Is there a bond in the 10lπ state of OH⁸⁺?

An electron in ℝ³ has H = −½Δ − 8/r_A − 1/r_B in atomic units, with A and B fixed R apart. In ξ = (r_A+r_B)/R and η = (r_B−r_A)/R, the level that becomes 10l in the united atom, 10lπ, has axial angular momentum m = 1, one node in ξ and 7 nodes in η. With its energy E(R), does W = E + 8/R have a well, or dip under its limit at infinite R?

Bounds are rounded outwards (lower ones down, upper ones up), with distances after "good to" rounded up. The percentage and the limit on t come from the printed numbers, and are rounded down.

The levels 3pπ, 4dπ, … differ only in η nodes and never cross. At large R the first 7 go to A's n = 3 to 9, so 10lπ ends at −8/25 on A, with n = 10 and parabolic numbers n₁ = 1, n₂ = 7. There W ≈ −8/25 + 7/R − 45/(4R²) − 2925/(32R³) (uncertified), which repels at long range through the charges 1 and 7 of the fragments.

With E = −2p²/R², 2r_Ar_B(H−E) is the sum of X = −∂(ξ²−1)∂ + 1/(ξ²−1) + p²(ξ²−1) − 9Rξ on ξ > 1 and Y = −∂(1−η²)∂ + 1/(1−η²) + p²(1−η²) − 7Rη on |η| < 1. X's second eigenvalue α and Y's eighth β grow with p and cancel at the level, so 10lπ lies above a trial energy exactly when α + β > 0 there. On Laguerre and Legendre series, X and Y are diagonal plus a sum of squares. Dropping the squares beyond a cut gives exact floors under α and β, and zeroing the coefficients beyond it gives ceilings. At R = 17, cuts at N Laguerre and L Legendre terms give:
N | L | W ≥ | W ≤ | above −8/25?
3 | 9 | −0.401 | 0.196 | undecided
3 | 11 | −0.254 | 0.115 | yes
4 | 13 | −0.032 | 0.061 | yes
4 | 15 | 0.019 | 0.045 | yes
5 | 17 | 0.037 | 0.040 | yes

By the virial theorem the product RE falls as R grows, with slope −⟨−½Δ⟩. So a floor under E at R keeps W ≥ −8/25 inwards as far as (RE + 8)/(−8/25). From R = 100:
E(100) ≥ −0.332, so RW ≥ 100×(−0.332) + 8 = −25.2, good to 79.
E(79) ≥ −0.335, so RW ≥ 79×(−0.335) + 8 = −18.465, good to 58.
E(58) ≥ −0.342, so RW ≥ 58×(−0.342) + 8 = −11.836, good to 37.
E(37) ≥ −0.358, so RW ≥ 37×(−0.358) + 8 = −5.246, good to 17.
E(17) ≥ −0.432, so RW ≥ 17×(−0.432) + 8 = 0.656, which isn't negative.
These 5 steps (80 ms) prove W ≥ −8/25 for all R ≤ 100. They exclude neither a well above −8/25 nor one beyond 100. The 7/R alone would allow steps of 7/(8/25) ≈ 21.9; the first is 21, and the shortest but the last 20.

At R = 17, E ≤ −0.4317 lies at least 0.111 under −8/25, which is at least 23.5% of the repulsion 8/17. Multiplying both charges by t and dividing R by t multiplies E by t² and the repulsion by t³, so 10lπ would dip under its limit for t < 0.235.